A one-dimensional cluster A₃B₃ with contact forces

The real line holds three bosons A of mass 2 and three bosons B of mass 3. H = Σpᵢ²/2mᵢ + Σgᵢⱼδ(xᵢ − xⱼ) over 15 pairs (ħ = 1), where g(AA) = 1, g(AB) = −4 and g(BB) = −4. Is A₃B₃ stable, and where is the bottom E of its spectrum?

Decimal bounds, including those on the margin of stability, are rounded outwards (lower ones down, upper ones up). Percentages come from the printed bounds.

A pair of reduced mass μ has the cusp exp(−κ|x|), with κ = −μg: κ(AA) = −1 × 1 = −1, κ(AB) = 4 × 6/5 = 24/5 and κ(BB) = 4 × 3/2 = 6. So AB is bound at −½ × 24/5 × 4 = −48/5 and B₂ is bound at −½ × 6 × 4 = −12.

Hall–Post: the internal kinetic energy is the sum of the pairs' relative ones with weights (mᵢ + mⱼ)/15, and each weight divides that pair's energy. Dropping the AA repulsion leaves E ≥ −9 × (48/5)/(1/3) − 3 × 12/(2/5) = −1746/5 = −349.2000.

Barta: E is at least the least Hψ/ψ of any positive ψ. The product ψ of the 15 cusps cancels every δ, and decays in each gap at the rate a = Σκ of the pairs spanning it. With vᵢ = −∂ᵢ ln ψ/mᵢ, the ten orderings up to reflection have
ordering | a | v | Hψ/ψ = −Σ½mv² | probability, rounded to sum to 1
AAABBB | 62/5, 134/5, 216/5, 204/5, 132/5 | −31/5, −36/5, −41/5, 4/5, 24/5, 44/5 | −1546/5 | 0.0587
AABABB | 62/5, 134/5, 34, 204/5, 132/5 | −31/5, −36/5, −12/5, −17/5, 24/5, 44/5 | −1306/5 | 0.0746
AABBAB | 62/5, 134/5, 34, 146/5, 132/5 | −31/5, −36/5, −12/5, 8/5, 7/5, 44/5 | −5522/25 | 0.1042
AABBBA | 62/5, 134/5, 34, 146/5, 62/5 | −31/5, −36/5, −12/5, 8/5, 28/5, 31/5 | −4706/25 | 0.2219
ABAABB | 62/5, 146/5, 34, 204/5, 132/5 | −31/5, −28/5, −12/5, −17/5, 24/5, 44/5 | −6338/25 | 0.0685
ABABAB | 62/5, 146/5, 34, 146/5, 132/5 | −31/5, −28/5, −12/5, 8/5, 7/5, 44/5 | −1066/5 | 0.0957
ABABBA | 62/5, 146/5, 34, 146/5, 62/5 | −31/5, −28/5, −12/5, 8/5, 28/5, 31/5 | −4514/25 | 0.2037
ABBAAB | 62/5, 146/5, 34, 146/5, 132/5 | −31/5, −28/5, −8/5, 12/5, 7/5, 44/5 | −1066/5 | 0.0957
BAAABB | 132/5, 146/5, 34, 204/5, 132/5 | −44/5, −7/5, −12/5, −17/5, 24/5, 44/5 | −7154/25 | 0.0321
BAABAB | 132/5, 146/5, 34, 146/5, 132/5 | −44/5, −7/5, −12/5, 8/5, 7/5, 44/5 | −6146/25 | 0.0449
The least value, in AAABBB, proves E ≥ −1546/5 = −309.2000. The probabilities go as 1/Πa, and averaging with their unrounded values gives E ≤ −217.6039.

The v need not be a gradient. Squaring ∂ᵢ + mᵢvᵢ proves E ≥ −max Σ½mv² whenever the separation speeds of two neighbours, before and after their exchange, add up to at least −2g: −2 for AA, 8 for AB and 8 for BB. The optimum rounds to this, with v reversed and negated in mirror images.
ordering | v | Σ½mv²
AAABBB | −4.87, −5.87, −6.87, −0.09, 3.91, 7.91 | 222.16715
AABABB | −5.77, −6.77, −2.91, −1.69, 4.2, 8.2 | 222.00405
AABBAB | −6.19, −7.19, −2.86, 1.14, 3.25, 8.45 | 221.89725
AABBBA | −6.55, −7.55, −2.67, 1.33, 5.33, 8.13 | 221.96195
ABAABB | −6.72, −5.43, −1.29, −2.29, 4.16, 8.16 | 222.13075
ABABAB | −7.19, −5.63, −1.96, 1.32, 2.87, 8.49 | 222.0537
ABABBA | −7.57, −5.6, −2.48, 1.52, 5.52, 7.9 | 222.0765
ABBAAB | −7.46, −5.48, −1.48, 3.24, 2.24, 8.27 | 222.08735
BAAABB | −7.76, −1.05, −2.05, −3.05, 3.92, 7.92 | 222.0731
BAABAB | −8.17, −1.73, −2.73, 1.27, 2.3, 8.32 | 222.1121
In AABBBA, for instance, AA has 2 × (−1) = −2, AB has 4.88 + 3.12 = 8 with ABABBA, BB has 2 × 4 = 8 and BA has 2.8 + 5.2 = 8 with AABBAB. Hence E ≥ −222.16715.

For an upper bound, let the rate in a gap depend freely on the two groups that it separates: a = 13.9 for A–A₂B₃, 25.3 for B–A₃B₂, 27.4 for A₂–AB₃, 30.3 for AB–A₂B₂, 38.7 for B₂–A₃B, 40.2 for A₃–B₃ and 34.8 for A₂B–AB₂.
ordering | probability | v | Σ½mv² | contacts Σga
AAABBB | 0.0727 | −6.95, −6.75, −6.4, 0.5, 67/15, 253/30 | 271.8 | 13.9 + 27.4 − 160.8 − 154.8 − 101.2 = −375.5
AABABB | 0.0839 | −6.95, −6.75, −37/15, −1.95, 67/15, 253/30 | 243.4 | 13.9 − 109.6 − 139.2 − 154.8 − 101.2 = −490.9
AABBAB | 0.1072 | −6.95, −6.75, −37/15, 1.5, 2.5, 253/30 | 219.3 | 13.9 − 109.6 − 139.2 − 121.2 − 101.2 = −457.3
AABBBA | 0.1951 | −6.95, −6.75, −37/15, 1.5, 82/15, 6.95 | 199.5 | 13.9 − 109.6 − 139.2 − 121.2 − 55.6 = −411.7
ABAABB | 0.0759 | −6.95, −82/15, −2.25, −1.95, 67/15, 253/30 | 238.6 | −55.6 − 121.2 + 34.8 − 154.8 − 101.2 = −398
ABABAB | 0.0969 | −6.95, −82/15, −2.25, 1.5, 2.5, 253/30 | 214.5 | −55.6 − 121.2 − 139.2 − 121.2 − 101.2 = −538.4
ABABBA | 0.1764 | −6.95, −82/15, −2.25, 1.5, 82/15, 6.95 | 194.7 | −55.6 − 121.2 − 139.2 − 121.2 − 55.6 = −492.8
ABBAAB | 0.0969 | −6.95, −82/15, −1.5, 2.25, 2.5, 253/30 | 214.5 | −55.6 − 121.2 − 139.2 + 30.3 − 101.2 = −386.9
BAAABB | 0.0417 | −253/30, −2.5, −2.25, −1.95, 67/15, 253/30 | 258.4 | −101.2 + 30.3 + 34.8 − 154.8 − 101.2 = −292.1
BAABAB | 0.0533 | −253/30, −2.5, −2.25, 1.5, 2.5, 253/30 | 234.3 | −101.2 + 30.3 − 139.2 − 121.2 − 101.2 = −432.5
The unrounded entries give E ≤ −219.9754, and sums of 3, 8 and 24 such functions, which lack in–out correlation between identical particles, give −220.1967, −220.3171 and −220.4146 (0.77 s).

Against E ≤ −220.4146, relative gaps are 58% for Hall–Post, 40% for Barta and 0.74% for the unrounded v, whose bound is −222.0430 (20 ms). Dropping the AA repulsion lowers that to −240.446. Uncertified, the optimum's multipliers (and the trial state) give probability 0.174 (0.189) to AABBBA, 0.154 (0.173) to ABABBA and 0.112 (0.107) to AABBAB, the trial state's three likeliest orderings, while ⟨δ⟩ is 5.71 (6.02) for AA, 8.96 (8.91) for AB and 11.56 (11.50) for BB.

The same bound on the fragments gives thresholds of at least −166.3850 for A + A₂B₃, at least −107.8724 for A₂ + AB₃, at least −95.1038 for B + A₃B₂, at least −79.1533 for AB + A₂B₂, at least −59.4732 for A₂B + AB₂, −48 for A₃ + B₃ and at least −36.8500 for B₂ + A₃B. So A₃B₃ is stable, by at least 54.0296, or about 25% of |E|.